Two-electron density-matrix bounds for AlS⁻ at 3 Å, (10e, 8o)

The bond is stretched from 2.09 to 3 Å. H is the Coulomb Hamiltonian of 10 electrons in the 8 natural orbitals of a ¹A₁ CASSCF/cc-pVTZ solution, with 10 inner orbitals (6 a₁, 2 b₁, 2 b₂) kept full. This finite model is defined by its integrals in double precision, and its lower bounds say nothing about the continuum.

Orbitals (C2v labels; main atomic weights):
1 (a₁): S 3sσ
2 (a₁): Al 3sσ
3 (a₁): σ; S 3p 73%, Al 3p 26%
4 (b₁), 5 (b₂): π; S 3p 85%, Al 3p 14%
6 (b₁), 7 (b₂): π*; Al 3p 78%, S 3p 15%
8 (a₁): σ*; Al 3p 65%, S 3p 25%

The determinant Φ with occupations |22222000⟩ lies at −639.4258 hartree. E is H's lowest singlet eigenvalue, in millihartree (mEh) from there, and −E will be called the correlation energy. How closely does each positivity condition bound E, and what does it forbid?

Energy bounds are rounded outwards (lower ones down, upper ones up). The gaps and percentages that follow come from the printed numbers, and are rounded down where marked ≥.

⟨H⟩ is linear in the one- and two-electron density matrices (the moments), so its minimum under conditions that every state obeys is a lower bound, here certified in interval arithmetic. The minimizing moments are called the optimum. With annihilators a, occupations n = a†a and their total N, ⟨B†B⟩ ≥ 0 for any linear combination B of monomials aa (D), a†a† (Q) or a†a (G). For aaa (T1) or a†aa (T2), the three-electron terms cancel in ⟨B†B + BB†⟩ ≥ 0. The moments are spin-invariant, and obey the sum rules ⟨X(N − 10)⟩ = ⟨XS_z⟩ = 0 for X = 1 or a†a. So the 10 electrons form 15 singlet and 30 triplet pairs, and the 6 holes 6 and 9. The 352 distinct moments fill blocks of these sizes.
operators | A₁ | A₂ | B₁ | B₂
D, Q, spin 0 | 16 | 4 | 8 | 8
D, Q, spin 1 | 8 | 4 | 8 | 8
G, spin 0 | 24 | 8 | 16 | 16
G, spin 1 | 24 | 8 | 16 | 16
T1, spin 1/2 | 52 | 32 | 42 | 42
T1, spin 3/2 | 12 | 16 | 14 | 14
T2, spin 1/2 | 160 | 96 | 128 | 128
T2, spin 3/2 | 64 | 48 | 56 | 56

H couples Φ by V = 101 mEh to a function with occupations |22211110⟩ that lies Δ = 522 above it, so those two alone reach about Δ/2 − √(V² + Δ²/4) = −19. Full CI (328 ¹A₁ functions) gives a state Ψ with the leading weights |22222000⟩ 0.872, |22211110⟩ 0.021, |22112101⟩ 0.019, |22121011⟩ 0.019, |22022002⟩ 0.013, |22202200⟩ 0.013 and occupations 1.998, 1.974, 1.921, 1.917, 1.917, 0.094, 0.094, 0.086. Ψ proves E ≤ −85.679 and is numerically exact, so a lower bound's gap to that is its own slack. Among cheaper upper bounds, CISD (44 functions) gives −71.1, CISDT (127 functions) gives −81.4 and CISDTQ (251 functions) gives −83.93.

In the ladder, Pauli caps each spin orbital at one electron. An eigenvalue is the least value of a condition's mean square over B with coefficients of norm 1, and the last column has those below −10⁻⁵ of the next two conditions, at each optimum.
conditions | E ≥ | gap | gap over −E | seconds | eigenvalues
D | −5828 | 5742.321 | 6702% | 0.06 | Q −3.9, G −20
D+Pauli | −3674 | 3588.321 | 4188% | 0.06 | Q −1.0, G −8.0
DQ | −523 | 437.321 | 510% | 0.07 | G −1.8, T1 −0.43
DG | −129.1 | 43.421 | 51% | 0.09 | Q −0.15, T1 −0.10
DQG | −95.23 | 9.551 | 11% | 0.1 | T1 −0.016, T2 −0.027
DQG+T1 | −91.62 | 5.941 | 6.9% | 0.3 | T2 −0.0069
DQG+T2 | −86.898 | 1.219 | 1.4% | 1.5 | –
DQG+T1+T2 | −86.898 | 1.219 | 1.4% | 1.6 | –

D alone lets orbital 2 [Al 3sσ] hold 4.92 electrons, and Pauli closes 38% of the D gap.

The D+Pauli optimum violates Q, for example on orbital 2 [Al 3sσ]. For B = a†₂↑a†₂↓, B†B = (1−n₂↑)(1−n₂↓) = 1 − n₂↑ − n₂↓ + n₂↑n₂↓ has the mean 0.013 in Ψ, but −0.945 in that optimum. In all, Q closes 88% of the D+Pauli gap. Imposing this inequality alone gives E ≥ −3460, or 6.8% of the gain from Q.

The DQ optimum violates G, for example on orbitals 4, 5 [π] and 6, 7 [π*]. Take B₁ = a†₆↑a₅↓ and B₂ = a†₄↑a₇↓.
rounded mean of | Ψ | DQ
B₁†B₁ = n₅↓(1−n₆↑) = n₅↓ − n₅↓n₆↑ | 0.922 | 0.353
B₂†B₂ = (1−n₄↑)n₇↓ = n₇↓ − n₄↑n₇↓ | 0.011 | 0.009
B₁†B₂ = a†₅↓a₆↑a†₄↑a₇↓ = −a†₄↑a†₅↓a₇↓a₆↑ | −0.080 | −0.302
In the last column the cross term's size exceeds the Cauchy–Schwarz limit √(0.353×0.009) = 0.056. For B = B₁ + B₂, ⟨B†B⟩ = 0.353 + 0.009 − 2×0.302 = −0.242, against 0.773 in Ψ. In all, G closes 98% of the DQ gap. Imposing this 2×2 block alone gives E ≥ −521, or 0.5% of the gain from G. All of G on these 4 orbitals gives E ≥ −437, or 20% of that gain.

The DG optimum violates Q, for example on orbitals 4, 5 [π]. Take B₁ = a†₅↑a†₅↓ and B₂ = a†₄↑a†₄↓.
rounded mean of | Ψ | DG
B₁†B₁ = (1−n₅↑)(1−n₅↓) = 1 − n₅↑ − n₅↓ + n₅↑n₅↓ | 0.017 | 0.002
B₂†B₂ = (1−n₄↑)(1−n₄↓) = 1 − n₄↑ − n₄↓ + n₄↑n₄↓ | 0.017 | 0.002
B₁†B₂ = a₅↓a₅↑a†₄↑a†₄↓ = a†₄↑a†₄↓a₅↓a₅↑ | 0.002 | −0.056
In the last column the cross term's size exceeds the Cauchy–Schwarz limit √(0.002×0.002) = 0.002. For B = B₁ + B₂, ⟨B†B⟩ = 0.002 + 0.002 − 2×0.056 = −0.108, against 0.038 in Ψ. In all, Q closes 78% of the DG gap. Imposing this 2×2 block alone gives E ≥ −128.2, or 2.7% of the gain from Q. All of Q on these 2 orbitals gives E ≥ −128.0, or 3.2% of that gain.

The DQG optimum violates T1, for example on orbitals 2 [Al 3sσ], 4, 5 [π] and 6, 7 [π*]. Take B₁ = a₅↑a₄↑a₂↑ and B₂ = a₇↑a₆↑a₂↑ (braces are anticommutators).
rounded mean of | Ψ | DQG
{B₁†, B₁} = n₂↑n₄↑n₅↑ + (1−n₂↑)(1−n₄↑)(1−n₅↑) = 1 − n₂↑ − n₄↑ − n₅↑ + n₂↑n₄↑ + n₂↑n₅↑ + n₄↑n₅↑ | 0.912 | 0.906
{B₂†, B₂} = n₂↑n₆↑n₇↑ + (1−n₂↑)(1−n₆↑)(1−n₇↑) | 0.009 | −0.001
{B₁†, B₂} = [n₂↑ + (1−n₂↑)]a†₄↑a†₅↑a₇↑a₆↑ = a†₄↑a†₅↑a₇↑a₆↑ | 0.058 | 0.061
The last column's −0.001 for B₂ is already impossible, and the cross term makes it worse. For B = B₁ − 9B₂, ⟨B†B + BB†⟩ = 0.906 − 81×0.001 − 18×0.061 = −0.273, against 0.597 in Ψ. In all, T1 closes 38% of the DQG gap. Imposing this 2×2 block alone gives E ≥ −95.07, or 4.4% of the gain from T1. All of T1 on these 5 orbitals gives E ≥ −94.12, or 31% of that gain.

The DQG optimum violates T2, for example on orbitals 2 [Al 3sσ], 4, 5 [π] and 6, 7 [π*]. Take B₁ = a†₆↓a₅↑a₂↑ and B₂ = a†₄↓a₇↑a₂↑.
rounded mean of | Ψ | DQG
{B₁†, B₁} = n₂↑n₅↑(1−n₆↓) + (1−n₂↑)(1−n₅↑)n₆↓ = n₆↓ + n₂↑n₅↑ − n₂↑n₆↓ − n₅↑n₆↓ | 0.915 | 0.915
{B₂†, B₂} = n₂↑(1−n₄↓)n₇↑ + (1−n₂↑)n₄↓(1−n₇↑) | 0.017 | 0.005
{B₁†, B₂} = −[n₂↑ + (1−n₂↑)]a†₄↓a†₅↑a₇↑a₆↓ = −a†₄↓a†₅↑a₇↑a₆↓ | −0.080 | −0.094
In the last column the cross term's size exceeds the Cauchy–Schwarz limit √(0.915×0.005) = 0.068. For B = B₁ + 7B₂, ⟨B†B + BB†⟩ = 0.915 + 49×0.005 − 14×0.094 = −0.156, against 0.628 in Ψ. In all, T2 closes 87% of the DQG gap. Imposing this 2×2 block alone gives E ≥ −95.19, or 0.5% of the gain from T2. All of T2 on these 5 orbitals gives E ≥ −94.04, or 14% of that gain.

The DQG+T1 optimum violates T2, for example on orbitals 2 [Al 3sσ], 3 [σ] and 8 [σ*]. Take B₁ = a†₂↓a₈↑a₃↑ and B₂ = a†₂↓a₃↑a₂↑.
rounded mean of | Ψ | DQG+T1
{B₁†, B₁} = (1−n₂↓)n₃↑n₈↑ + n₂↓(1−n₃↑)(1−n₈↑) = n₂↓ − n₂↓n₃↑ − n₂↓n₈↑ + n₃↑n₈↑ | 0.0042 | 0.0062
{B₂†, B₂} = n₂↑(1−n₂↓)n₃↑ + (1−n₂↑)n₂↓(1−n₃↑) | 0.0005 | −0.0003
{B₁†, B₂} = −[(1−n₂↓)n₃↑ − n₂↓(1−n₃↑)]a†₈↑a₂↑ = (n₂↓ − n₃↑)a†₈↑a₂↑ | 0.0004 | 0.0023
The last column's −0.0003 for B₂ is already impossible, and the cross term makes it worse. For B = B₁ − 2B₂, ⟨B†B + BB†⟩ = 0.0062 − 4×0.0003 − 4×0.0023 = −0.0042, against 0.0046 in Ψ. In all, T2 closes 79% of the DQG+T1 gap. Imposing this 2×2 block alone gives E ≥ −91.59, or 0.6% of the gain from T2. All of T2 on these 3 orbitals gives E ≥ −91.39, or 4.9% of that gain.

The optima's moments, here and above, are uncertified. In this selection, n with no arrow counts both spins, and S is an orbital's spin.
rounded mean of | Ψ | DQG+T1+T2 | DQG+T1 | DQG | DQ
n₁ | 1.998 | 1.998 | 1.998 | 1.998 | 1.995
n₂ | 1.974 | 1.973 | 1.965 | 1.951 | 1.810
n₃ | 1.921 | 1.914 | 1.908 | 1.905 | 1.494
n₄, n₅ | 1.917 | 1.913 | 1.904 | 1.900 | 1.349
n₆, n₇ | 0.094 | 0.098 | 0.110 | 0.120 | 0.662
n₈ | 0.086 | 0.092 | 0.102 | 0.107 | 0.680
a†₈↑a†₈↓a₃↓a₃↑ | −0.116 | −0.122 | −0.129 | −0.138 | −0.406
a†₆↑a†₆↓a₄↓a₄↑ | −0.110 | −0.111 | −0.123 | −0.129 | −0.246
a†₆↑a†₆↓a₂↓a₂↑ | −0.067 | −0.068 | −0.077 | −0.090 | −0.050
S₄·S₆ | −0.032 | −0.033 | −0.034 | −0.028 | −0.103
S₃·S₈ | −0.030 | −0.029 | −0.033 | −0.028 | −0.004

So −86.898 ≤ E ≤ −85.679. CISD provably holds at least 71.1/95.23 ≥ 74.6% of the correlation energy by DQG, and 71.1/86.898 ≥ 81.8% by DQG+T1+T2.